Proving Temple's hypothesis for ¹Σ⁺, ³Σ⁺ and ³Π in LiH₃⁴⁺ (line with spacings R, 3R/2 and R, R = 1.5 bohr)

Two electrons move in the continuum around fixed nuclei: Li, H(1), H(2) and H(3) lie on a line in that order, with spacings R, 3R/2 and R, where R = 1.5. In atomic units Ĥ = h₁ + h₂ + 1/r₁₂, with h = −∇²/2 − 3/r_Li − 1/r_H(1) − 1/r_H(2) − 1/r_H(3). Energies omit the nuclear repulsion, 1/1.5 + 3/1.5 + 1/2.25 + 1/3.75 + 3/3.75 + 3/5.25 ≈ 4.749. The point group is C∞v, of whose rotations about the z axis only multiples of 45° are used to sort the states. In each of the sectors ¹Σ⁺ (totally symmetric), ³Σ⁺ and ³Π (transforming like x), the levels are E₀ ≤ E₁ ≤ …, with each multiplet counted once. How much repulsion must a bound on E₁ keep for Temple's inequality to bound E₀?

Bounds are rounded outwards (lower ones and ρ down, upper ones up). Gaps and widths come from the printed numbers, and the gaps are rounded up.

For a normalized ψ of K symmetrized correlated Gaussians, λ = ⟨Ĥ⟩ is an upper bound and r = (Ĥ − λ)ψ is the residual. If λ < ρ ≤ E₁, then (Ĥ − E₀)(Ĥ − ρ) ≥ 0, which gives Temple's E₀ ≥ λ − ‖r‖²/(ρ − λ). Even with half its kinetic energy, h is certified to stay above −11.9. So with T the electrons' kinetic energy and any s > 0, Ĥ + c ≥ (T + s)/2 for c = 23.8 + s/2. Dividing the product by Ĥ + c discounts the residual's short wavelengths, and gives the weighted bound E₀ ≥ λ − μ(ρ + c)/(ρ − λ) for a certified μ ≥ 2⟨r|(T + s)⁻¹|r⟩. Both norms are rounded up far enough to cover the rounding of λ.

The states of h below −0.79 are counted by the eigenvalues above 1 of its Birman–Schwinger kernel. Expanding that in 2024 Sturmians, with a bound on the rest, shows that eigenvalue number 32 is at most 0.976, so there are only 31: 11×σ + 6×π + 3×δ + φ. Gaussian orbitals |i⟩ approximate those, and 2×π + 5×σ more, marked °, allow for correlation. Bounds on their residuals prove h ≥ Σ eᵢ|i⟩⟨i| − 0.79(1 − P), where P projects on all 40. These are the main ones used below, with their radius about the centre of charge, their mean inverse distance from each kind of centre (which shows where they sit) and their e:

orbital | √⟨r²⟩ | ⟨1/r_Li⟩ | ⟨1/r_H(1)⟩ | ⟨1/r_H(2)⟩ | ⟨1/r_H(3)⟩ | e
1σ | 1.81 | 2.99 | 0.69 | 0.27 | 0.19 | −5.641
2σ | 1.27 | 0.77 | 1.34 | 0.45 | 0.27 | −2.857
3σ | 2.55 | 0.32 | 0.47 | 1.12 | 0.76 | −2.307
1π | 2.13 | 0.79 | 0.61 | 0.29 | 0.20 | −2.144
4σ | 2.9 | 0.80 | 0.43 | 0.23 | 0.18 | −1.909
5σ | 2.9 | 0.41 | 0.48 | 0.58 | 0.80 | −1.681
2π | 2.6 | 0.41 | 0.47 | 0.45 | 0.32 | −1.545
3π | 3.5 | 0.35 | 0.39 | 0.37 | 0.34 | −1.214
4π | 3.8 | 0.38 | 0.33 | 0.27 | 0.23 | −1.146
9σ | 4.0 | 0.36 | 0.34 | 0.33 | 0.38 | −0.998
5π | 4.6 | 0.27 | 0.28 | 0.29 | 0.23 | −0.927
8π° | 2.7 | 1.39 | 0.57 | 0.26 | 0.19 | −0.372
13σ° | 3.0 | 0.92 | 0.91 | 0.35 | 0.50 | −0.369
16σ° | 2.9 | 1.76 | 0.55 | 0.45 | 0.94 | 0.068

Without repulsion a configuration has its bare energy, the sum of its e. A state with an electron outside P is only known to lie above −5.641 − 0.79 = −6.431, a ceiling on every bound from these orbitals. Bazley's projection restores part of the repulsion: by Cauchy–Schwarz, 1/r₁₂ is at least the operator that is (Q r₁₂ Q)⁻¹ on a set Q of configurations and 0 elsewhere, so that replacement lowers every level. A bound is set either by an eigenvalue of the matrix inside Q or by something left outside. Q starts from the lowest two configurations. Each later step adds the lowest one outside if that holds the bound down, and otherwise the one that gains most at that step. The first few give a certificate: with their bare energies D on a diagonal and a rounded matrix M ≥ Q r₁₂ Q, completing squares in D + M⁻¹ − x leaves as many negative ones as there are eigenvalues below x. That is done with the exact M⁻¹ and shown rounded, without terms under 0.0005, and rounding M and x can leave it a little below the table's row for the same configurations. The conclusions use each table's last row, and not these short certificates. Each table also shows how far below λ the two bounds on E₀ fall with that ρ, rounded up.

¹Σ⁺ has 16·17/2 (σ⊗σ) + 8·9/2 (π⊗π) + 3·4/2 (δ⊗δ) + 1·2/2 (φ⊗φ) = 179 configurations. With K = 128 (18 s), λ = −9.5634423, ‖r‖² = 0.405, s = 5, c = 26.3 and μ = 3.05×10⁻⁶.

added to Q | its bare energy | ρ set by | ρ | ρ − λ | Temple gap | weighted gap
nothing |  | 1σ 2σ | −8.498 | 1.0654423 | 0.381 | 0.0000510
(1σ)² | −5.641 − 5.641 = −11.282 | 1σ 2σ | −8.498 | 1.0654423 | 0.381 | 0.0000510
1σ 2σ | −5.641 − 2.857 = −8.498 | 1σ 3σ | −7.948 | 1.6154423 | 0.251 | 0.0000347
1σ 3σ | −5.641 − 2.307 = −7.948 | Q's matrix | −7.914 | 1.6494423 | 0.246 | 0.0000340
1σ 5σ | −5.641 − 1.681 = −7.322 | Q's matrix | −7.910 | 1.6534423 | 0.245 | 0.0000340
1σ 16σ° | −5.641 + 0.068 = −5.573 | Q's matrix | −7.907 | 1.6564423 | 0.245 | 0.0000339
1σ 9σ | −5.641 − 0.998 = −6.639 | Q's matrix | −7.904 | 1.6594423 | 0.245 | 0.0000339
all 179 |  | Q's matrix | −7.874 | 1.6894423 | 0.240 | 0.0000333

Dropping the repulsion already gives ρ > λ. For the first three, with x = −7.915:

rows of M | rows of M⁻¹, to four decimals | diagonal of D + M⁻¹ − x
0.735  −0.147  −0.038 | 1.3875  0.1265  0.0313 | −1.9795
−0.147  1.749  −0.550 | 0.1265  0.6098  0.0871 | 0.0268
−0.038  −0.550  3.904 | 0.0313  0.0871  0.2687 | 0.2357

The quadratic form is about −1.980(v₁ − 0.064v₂ − 0.016v₃)² + 0.236(v₃ + 0.377v₂)² + 0.0012v₂². Outside Q nothing is below 1σ 4σ at −7.550, so E₁ ≥ −7.915, against the table's −7.914.

³Σ⁺ has 16·15/2 (σ⊗σ) + 8·7/2 (π⊗π) + 3·2/2 (δ⊗δ) = 151 configurations. With K = 256 (58 s), λ = −7.909944, ‖r‖² = 0.340, s = 5, c = 26.3 and μ = 7.91×10⁻⁶.

added to Q | its bare energy | ρ set by | ρ | ρ − λ | Temple gap | weighted gap
nothing |  | 1σ 3σ | −7.948 | −0.038056 | no bound | no bound
1σ 2σ | −5.641 − 2.857 = −8.498 | 1σ 3σ | −7.948 | −0.038056 | no bound | no bound
1σ 3σ | −5.641 − 2.307 = −7.948 | Q's matrix | −7.662 | 0.247944 | 1.38 | 0.000595
1σ 5σ | −5.641 − 1.681 = −7.322 | Q's matrix | −7.648 | 0.261944 | 1.30 | 0.000564
1σ 9σ | −5.641 − 0.998 = −6.639 | Q's matrix | −7.647 | 0.262944 | 1.30 | 0.000562
1σ 16σ° | −5.641 + 0.068 = −5.573 | Q's matrix | −7.646 | 0.263944 | 1.29 | 0.000560
1σ 13σ° | −5.641 − 0.369 = −6.010 | Q's matrix | −7.644 | 0.265944 | 1.28 | 0.000555
all 151 |  | Q's matrix | −7.632 | 0.277944 | 1.23 | 0.000532

In this order it takes two configurations to lift ρ above λ. For the first three, with x = −7.649:

rows of M | rows of M⁻¹, to four decimals | diagonal of D + M⁻¹ − x
1.830  −0.518  −0.232 | 0.5789  0.0896  0.0561 | −0.2701
−0.518  3.917  −0.910 | 0.0896  0.2840  0.0725 | −0.0150
−0.232  −0.910  3.850 | 0.0561  0.0725  0.2803 | 0.6073

The quadratic form is about 0.607(v₃ + 0.092v₁ + 0.119v₂)² − 0.275(v₁ − 0.301v₂)² + 0.0013v₂². Outside Q nothing is below 1σ 4σ at −7.550, so E₁ ≥ −7.649, against the table's −7.648.

³Π has 16·8 (σ⊗π) + 8·3 (π⊗δ) + 3·1 (δ⊗φ) = 155 configurations. With K = 256 (110 s), λ = −7.140517, ‖r‖² = 0.473, s = 5, c = 26.3 and μ = 1.34×10⁻⁵. This ψ also reaches ³Φ, which Bazley's bound puts above −6.431.

added to Q | its bare energy | ρ set by | ρ | ρ − λ | Temple gap | weighted gap
nothing |  | 1σ 2π | −7.186 | −0.045483 | no bound | no bound
1σ 1π | −5.641 − 2.144 = −7.785 | 1σ 2π | −7.186 | −0.045483 | no bound | no bound
1σ 2π | −5.641 − 1.545 = −7.186 | 1σ 3π | −6.855 | 0.285517 | 1.66 | 0.000913
1σ 3π | −5.641 − 1.214 = −6.855 | Q's matrix | −6.849 | 0.291517 | 1.63 | 0.000895
1σ 8π° | −5.641 − 0.372 = −6.013 | Q's matrix | −6.845 | 0.295517 | 1.61 | 0.000883
1σ 5π | −5.641 − 0.927 = −6.568 | Q's matrix | −6.842 | 0.298517 | 1.59 | 0.000874
1σ 4π | −5.641 − 1.146 = −6.787 | Q's matrix | −6.840 | 0.300517 | 1.58 | 0.000868
all 155 |  | Q's matrix | −6.833 | 0.307517 | 1.54 | 0.000849

In this order it takes two configurations to lift ρ above λ. For the first three, with x = −6.849:

rows of M | rows of M⁻¹, to four decimals | diagonal of D + M⁻¹ − x
1.698  −0.374  0.090 | 0.6046  0.0721  0.0033 | −0.3314
−0.374  3.179  −0.924 | 0.0721  0.3476  0.0844 | 0.0106
0.090  −0.924  3.730 | 0.0033  0.0844  0.2889 | 0.2829

The quadratic form is about −0.331(v₁ − 0.218v₂ − 0.010v₃)² + 0.283(v₃ + 0.301v₂)² + 0.0007v₂². Outside Q nothing is below 1σ 4π at −6.787, so E₁ ≥ −6.849.

Below, E₀ is enclosed by λ and the smallest gap. Separate Ritz calculations bound E₁ from above. The width of E₀'s enclosure is given relative to the ionization energy (the ion's ground energy, from a separate trial function, less this level's upper bound: −5.634 + 9.563 = 3.929 for ¹Σ⁺, −5.634 + 7.909 = 2.275 for ³Σ⁺, −5.634 + 7.140 = 1.506 for ³Π).

sector | leading configurations of E₀ → E₁ (uncertified) | E₀ | width | E₁ | E₁ − E₀
¹Σ⁺ | (1σ)² (96%) → 1σ 2σ (68%) | [−9.5634756, −9.5634423] | 0.00085% | [−7.874, −7.851] | [1.689, 1.713]
³Σ⁺ | 1σ 2σ (85%) → 1σ 3σ (83%) | [−7.910476, −7.909944] | 0.023% | [−7.632, −7.619] | [0.277, 0.292]
³Π | 1σ 1π (89%) → 1σ 2π (78%) | [−7.141366, −7.140517] | 0.056% | [−6.833, −6.817] | [0.307, 0.325]

The second Ritz value of ψ's Gaussians, −7.804 in ¹Σ⁺, is above E₁ and would be a false ρ. The lowest triplet is ³Σ⁺, as the same methods give ³Π ≥ −7.141366, ³Δ ≥ −6.575 and at least −6.431 in every other sector.